Delsarte–Yudin bounds for 57 particles on the sphere S³ with the logarithmic repulsion −ln r

N = 57 classical particles lie on the unit sphere in ℝ⁴, and r is the chord between two. The energy E sums −ln r over all 1596 pairs, and E₀ is its minimum.

Bounds are rounded outwards (lower ones down, upper ones up). Gaps come from the printed bounds, and shares of the gap are rounded so that they add up.

With t = x·y = 1 − r²/2, a pair has f(t) = −½ ln(2 − 2t). The zonal polynomials of S³ are P₁ = t, P₂ = (4t² − 1)/3, P₃ = 2t³ − t, P₄ = (16t⁴ − 12t² + 1)/5, P₅ = (16t⁵ − 16t³ + 3t)/3, P₆ = (64t⁶ − 80t⁴ + 24t² − 1)/7, … By the addition theorem, each structure factor S_k = 1 + (2/57) Σ_pairs P_k(t) is a sum of squares. For h = Σ c_k P_k,
E = 1624.5 c₀ − 28.5 h(1) + Σ_pairs (f − h) + 28.5 Σ_(k≥1) c_k S_k,
so E₀ ≥ 1624.5 c₀ − 28.5 h(1) if h ≤ f and c₁, c₂, … ≥ 0.

Where should h touch f? The uniform moments are ⟨t^j⟩ = 0, 1/4, 0, 1/8, 0, 5/64, 0, 7/128, 0, … If S₁ to S_m vanished, a particle's 56 partners would have Σ t^j = 57⟨t^j⟩ − 1 = −1, 53/4, −1, 49/8, −1, 221/64, −1, 271/128, −1, … up to j = m. Rule m, the Gauss or Radau quadrature for these sums, puts w partners at each root t of a polynomial. As f's derivatives are nonnegative, its Hermite interpolant there is an h ≤ f. Each has c_k ≥ 0, and proves E₀ ≥ 28.5 Σ w f. The last column is the rule's own 1 + Σ w P_(m+1)(t), which no real configuration can make negative. All entries are calculated from the unrounded t and w.
m | polynomial | t (w) | f(t) | lower bound | S_(m+1)
1 | 56t + 1 | −0.018 (56) | −0.3554 | −568 | −18
2 | (t + 1)(220t − 49) | −1 (11.02), 0.223 (44.98) | −0.6931, −0.2206 | −500.5 | −19
3 | 208t² + 12t − 49 | −0.515 (27.37), 0.457 (28.63) | −0.5543, −0.04091 | −465.8 | −9.4
4 | (t + 1)(294t² − 74t − 49) | −1 (3.84), −0.301 (30.44), 0.553 (21.72) | −0.6931, −0.4783, 0.05609 | −456.04 | −9.6
5 | 86t³ + 12t² − 39t − 2 | −0.723 (13.2), −0.051 (27.15), 0.634 (15.65) | −0.6185, −0.3713, 0.1558 | −450.58 | −5.1
6 | (t + 1)(592t³ − 102t² − 222t + 17) | −1 (1.69), −0.572 (17.17), 0.075 (24.14), 0.669 (13) | −0.6931, −0.5726, −0.3075, 0.2059 | −448.941 | −4.1
7 | 432t⁴ + 160t³ − 264t² − 60t + 17 | −0.835 (6.38), −0.396 (17.76), 0.172 (20.48), 0.689 (11.37) | −0.6502, −0.5135, −0.2519, 0.2373 | −448.302 | −0.47
8 | (t + 1)(1360t⁴ + 416t³ − 816t² − 156t + 51) | −1 (0.34), −0.803 (6.9), −0.374 (17.44), 0.181 (20.06), 0.690 (11.27) | −0.6931, −0.6412, −0.5055, −0.2468, 0.2393 | −448.274 | 5.2
At m = 9, 32t⁵ + 240t⁴ + 64t³ − 144t² − 30t + 9 has a root outside (−1, 1). Rule 8 has S₁₀ = 4.3, S₁₁ = −3.6, S₁₂ = 0.35, S₁₃ = 1.1, S₁₄ = 0.95.

For an explicit h of degree 5, round the nodes to −0.7, −0.7, −0.1, −0.1, 0.6, 0.6 (doubled where h is tangent). Calculated unrounded and shown to 5 decimals, f's divided differences are
order 0: −0.61189, −0.61189, −0.39423, −0.39423, 0.11157, 0.11157
order 1: 0.29412, 0.36277, 0.45455, 0.72257, 1.25
order 2: 0.11441, 0.15297, 0.3829, 0.75347
order 3: 0.06426, 0.17687, 0.52939
order 4: 0.08662, 0.27117
order 5: 0.14196
h = −0.61189 + 0.29412(t + 0.7) + 0.11441(t + 0.7)² + 0.06426(t + 0.7)²(t + 0.1) + 0.08662(t + 0.7)²(t + 0.1)² + 0.14196(t + 0.7)²(t + 0.1)²(t − 0.6)
= −0.34679 + 0.49564t + 0.22783t² + 0.1773t³ + 0.22858t⁴ + 0.14196t⁵
= −0.26126 + 0.62865 P₁ + 0.29945 P₂ + 0.15963 P₃ + 0.07143 P₄ + 0.02662 P₅.
Here f − h = (t + 0.7)²(t + 0.1)²(t − 0.6)² f⁽⁶⁾(ξ)/720 ≥ 0, h(1) = 0.92452 and E₀ ≥ −450.8.

Rule 8 violates S₁₁ ≥ 0. Linear programs go further, with h ≤ f proved in interval arithmetic.
degree | k > 8 held at S_k ≈ 0 | nearest shells t (w) with w ≥ 0.01, uncertified | lower bound | next S_k ≤ −0.002 (k ≤ 26) | seconds
11 | 11 | −0.266 (12.33), 0.2 (18.71), 0.692 (11.08) | −448.234 | S₁₂ = −1.5 | 0.04
12 | 11, 12 | −0.166 (9.06), 0.212 (17.56), 0.693 (11.01) | −448.225 | S₁₃ = −1.8 | 0.04
13 | 11, 12, 13 | 0.015 (9.91), 0.259 (12.82), 0.695 (10.75) | −448.185 | S₁₈ = −0.061 | 0.04
18 | 11, 12, 13, 18 | 0.013 (9.86), 0.258 (12.92), 0.695 (10.75) | −448.185 | S₂₁ = −0.014 | 0.05
26 | 11, 12, 13, 18, 21 | 0.013 (9.86), 0.259 (12.9), 0.695 (10.75) | −448.185 | – | 0.07

The best of 1000 numerical descents has, numerically, 30 kinds of site, with t from −0.937 to 0.776. Its verified energy gives −448.185 ≤ E₀ ≤ −447.975. Random positions average −399.00, so the correlation energy (the amount that the upper bound saves) is 48.98. Relative to the correlation energy, the gap is 245% at degree 1, 107% at 2, 36% at 3, 16% at 4, 5.3% at 5, 2.0% at 6, 0.67% at 7, 0.61% at 8, 0.53% at 11, 0.51% at 12, 0.43% at 13, 0.43% at 18 and 0.43% at 26.

Of the remaining gap of 0.210, Σ (f − h) supplies 62.1% (all shares are uncertified, and from unrounded values). Here the trial's pairs are assigned to the relaxed optimum's nearest shell in t:
r | partners, relaxed | partners, trial | share of gap
0.780 | 10.7 | 11.37 | 51.2%
1.218 | 12.9 | 11.89 | 4.7%
1.405 | 9.86 | 9.86 | 0.5%
1.621 | 0.17 | 5.19 | 0.1%
1.664 | 13.2 | 7.86 | 0.1%
1.811 | 4.94 | 5.65 | 0.6%
1.935 | 4.21 | 4.18 | 4.9%
The S_k supply 37.9%, with 12.6% from those that the next table leaves out. Forbidding P_k at degree 26 adds the last column to the relative gap. A 0 means zero within the solvers' tolerance.
k | c_k | relaxed S_k | trial S_k | share of gap | loss
1 | 0.643 | 0 | 0 | 0% | 982%
2 | 0.327 | 0 | 9.8×10⁻⁵ | 0.4% | 205%
6 | 0.0257 | 0 | 0.014 | 4.9% | 4.5%
7 | 0.00860 | 0 | 0.065 | 7.6% | 1.2%
8 | 0 | 0.67 | 1.3 | 0% | 0
9 | 0 | 4.7 | 3.9 | 0% | 0
10 | 0 | 2.0 | 1.3 | 0% | 0
11 | 0.00191 | 0 | 0.28 | 7.4% | 0.16%
13 | 0.000944 | 0 | 0.39 | 5.0% | 0.071%

No slack term can exceed the gap, so a ground state has every r ≥ 0.33 (by interval bounds on the last f − h; the trial's least is 0.670) and S₁ ≤ 0.210/(28.5c₁) ≤ 0.012, or |Σx| ≤ 0.83.